When do the charges 2 and −5 bind the state (2,0,0)?

An electron in ℝ³ has H = −½Δ − 2/r_A + 5/r_B in atomic units, with A and B fixed R apart. In ξ = (r_A+r_B)/R and η = (r_B−r_A)/R, that state has axial angular momentum m = 0, 2 nodes in ξ and no node in η. We enclose the critical distance R* beyond which its energy E is negative.

Bounds are rounded outwards (lower ones down, upper ones up). Gaps and percentages come from the printed bounds, and the last table's shares are rounded down.

Far apart it is A's n = 3 parabolic state with n₁ = 2 and n₂ = 0, and E ≈ −2/9 + 5/R − 45/(2R²), whose first two terms cancel at R = 22.5. By scaling, a level once bound stays so as R grows. At zero energy, 2r_Ar_B·H splits into X = −∂(ξ²−1)∂ + 3Rξ and Y = −∂(1−η²)∂ − 7Rη. The state is bound exactly when X's third eigenvalue α and Y's lowest β have α + β < 0.
Put κ² = 6R and x = κ(ξ−1). Expand in Laguerre functions, f = e^(−x/2) Σ cₖLₖ(x). X is the diagonal κ(2k+1) + κ²/2 + ¼, plus D†D with D = x d/dx + ½. D†D is a sum of squares, Σ ¼[k·cₖ₋₁ − (k+1)cₖ₊₁]². On series Σ (2l+1)uₗPₗ(η) of Legendre polynomials, Y has the form Σ [(2l+1)(l²+l−7R)uₗ² + 7R(l+1)(uₗ−uₗ₊₁)²]. Dropping squares lowers every eigenvalue, setting coefficients to zero raises it, and the negative pivots of Gaussian elimination count a form's negative eigenvalues. Forms are shown rounded, but their pivots come from the exact ones.

Take κ = 10, so R = 50/3, and drop the squares that reach k ≥ 6 or l ≥ 8. X − 103 leaves a tail ≥ 77.2 and
−42.75c₀² − 22.75c₁² − 2.75c₂² + 17.25c₃² + 37.25c₄² + 57.25c₅² + 0.25c₁² + 0.25(c₀ − 2c₂)² + 0.25(2c₁ − 3c₃)² + 0.25(3c₂ − 4c₄)² + 0.25(4c₃ − 5c₅)²,
with the pivots −42.5 (c₀), −21.5 (c₁), 0.506 (c₂), 23.6 (c₃), 23.5 (c₄), 62.4 (c₅), so α ≥ 103. Y + 103 leaves a tail ≥ 58.3 and this matrix:
l | diagonal | to l+1 | pivot
0 | 103 | −116.7 | 103
1 | 315 | −233.3 | 183
2 | 545 | −350 | 247
3 | 805 | −466.7 | 310
4 | 1107 | −583.3 | 403
5 | 1463 | −700 | 620
6 | 1885 | −816.7 | 1094
7 | 1452 | – | 842
With no negative pivot, β ≥ −103, so R* ≥ 50/3.

Take κ = 10.5, so R = 18.375, and zero the coefficients with k ≥ 6 or l ≥ 8. X − 112 leaves the form
−46.13c₀² − 25.13c₁² − 4.125c₂² + 16.88c₃² + 37.88c₄² + 58.88c₅² + 0.25c₁² + 0.25(c₀ − 2c₂)² + 0.25(2c₁ − 3c₃)² + 0.25(3c₂ − 4c₄)² + 0.25(4c₃ − 5c₅)² + 0.25(5c₄)² + 0.25(6c₅)²,
with the pivots −45.9 (c₀), −23.9 (c₁), −0.870 (c₂), 23.2 (c₃), 58.5 (c₄), 73.0 (c₅), so α < 112. Y + 112 leaves this matrix:
l | diagonal | to l+1 | pivot
0 | 112 | −128.6 | 112
1 | 342 | −257.3 | 194
2 | 590 | −385.9 | 249
3 | 868 | −514.5 | 271
4 | 1188 | −643.1 | 211
5 | 1562 | −771.8 | −399
6 | 2002 | −900.4 | 3493
7 | 2520 | – | 2288
With one negative pivot, β < −112, so R* < 18.375.

With R tuned, longer cuts close in on R*:
Laguerre terms | Legendre terms | R* ≥ | R* < | gap/R* | time
4 | 2 | 10 | 147 | 789% | 10 ms
4 | 4 | 13.1 | 21.0 | 46% | 10 ms
4 | 6 | 15.6 | 17.8 | 13% | 10 ms
6 | 8 | 17.301 | 17.369 | 0.39% | 10 ms
9 | 10 | 17.35491 | 17.35582 | 0.0052% | 20 ms
9 | 12 | 17.3556247 | 17.3556327 | 4.6×10⁻⁵% | 20 ms
The estimate 22.5 was 30% too large.

Past 17.4, separation at E < 0 encloses the energy:
R | E | share of −2/9, at least | large-R series
19 | [−0.0218, −0.0143] | 6.4% | −0.0214
23 | [−0.0431, −0.0430] | 19% | −0.0474
28 | [−0.0698, −0.0697] | 31% | −0.0723
35 | [−0.0964, −0.0963] | 43% | −0.0977
52 | [−0.134, −0.133] | 59% | −0.134
87 | [−0.168, −0.167] | 75% | −0.168